Inner projections for two electrons on a sphere around a magnetic monopole

Two electrons on a sphere that is pierced evenly by one flux quantum have H = ½(π₁² + π₂²) + V, with V = 0.5/r along the chord r, for unit radius. For a radius of 0.5 bohr the energy is E/0.25 hartree. The π are kinetic momenta, every Landau level is kept, and there is no Zeeman term. E is the lowest level with total angular momentum 0, whose states are spatially antisymmetric.

Bounds are rounded outwards (lower ones down, upper ones up). Gaps come from the printed numbers.

Write the state as f(r) times the free state in the lowest Landau level. On f, H = 1/2 + K + V, and means ⟨…⟩ have the weight r³ on [0, 2]. Here Krᵏ = ¼k(k + 4) rᵏ − k(k + 2) rᵏ⁻², so Kr = −3/r + (5/4)r and Kr² = −8 + 3r². Its levels are 0, 3, 8, … ⟨Krᵏ⟩ = 0 and ⟨r⟩ = 8/5 give ⟨r⁻¹⟩ = 2/3, ⟨r²⟩ = 8/3, ⟨r³⟩ = 32/7, ⟨r⁴⟩ = 8 and ⟨r⁵⟩ = 128/9.

Schwarz's inequality gives V ≥ |g⟩⟨g|/⟨g²/V⟩ for any g. Choosing g = (K − ε)f makes this weaker repulsion solvable: it lifts as many of K's levels above ε as the quadratic form G = ⟨fg⟩ + ⟨g²/V⟩ has negative directions. Try f = 1 + (1/6)r, with Kf = −(1/2)/r + (5/24)r and 1/V = r/0.5:
⟨f²⟩ = ⟨1 + (1/3)r + (1/36)r²⟩ = 1 + 8/15 + 2/27 = 217/135
⟨f Kf⟩ = ⟨−(1/2)/r − 1/12 + (5/24)r + (5/144)r²⟩ = −1/3 − 1/12 + 1/3 + 5/54 = 1/108
⟨rf²⟩ = ⟨r + (1/3)r² + (1/36)r³⟩ = 8/5 + 8/9 + 8/63 = 824/315
⟨rf Kf⟩ = ⟨−1/2 − (1/12)r + (5/24)r² + (5/144)r³⟩ = −1/2 − 2/15 + 5/9 + 10/63 = 17/210
⟨r(Kf)²⟩ = ⟨(1/4)/r − (5/24)r + (25/576)r³⟩ = 1/6 − 1/3 + 25/126 = 2/63.
So G ≈ 0.072751 − 1.9312ε + 5.2317ε², negative from 0.043 to 0.327. Hence E − 1/2 ≥ 0.326. This f has the exact cusp, so (K + V)f = 1/12 + (5/24)r, with mean 0.33065 and variance 0.00156. Temple's bound with the free level 3 is 0.330.

At ε = 0.33, one level must be lifted:
f = 1 + 0.15r − 0.013r²
g = −0.45/r − 0.226 + 0.138r − 0.03471r²
⟨fg⟩ ≈ ⟨−0.45/r − 0.2935 + 0.10995r − 0.011072r² − 0.0070005r³ + 0.00045123r⁴⟩ ≈ −0.475498
⟨g²/V⟩ ≈ ⟨0.405/r + 0.4068 − 0.146248r − 0.062274r² + 0.0694658r³ − 0.0191599r⁴ + 0.00240957r⁵⟩ ≈ 0.475287.
G ≈ −0.000211 < 0, so E − 1/2 ≥ 0.33. Bazley's projection on 1, 2, 4, 8 and 16 of K's eigenfunctions gives 0.312, 0.3261, 0.32943, 0.33004 and 0.330136.

Building f from the first n of 1, r, r², …, with Rayleigh–Ritz in the same, encloses E − 1/2. Gaps are relative to V's shift of this level, about 0.330.
n | lower | upper | gap | time
2 | 0.32986 | 0.33018 | 0.097% | 9 ms
3 | 0.3301450 | 0.3301526 | 0.0023% | 10 ms
4 | 0.33015203 | 0.33015225 | 6.7×10⁻⁵% | 10 ms
6 | 0.33015224422 | 0.33015224445 | 7.0×10⁻⁸% | 20 ms
So 0.83015224422 ≤ E ≤ 0.83015224445.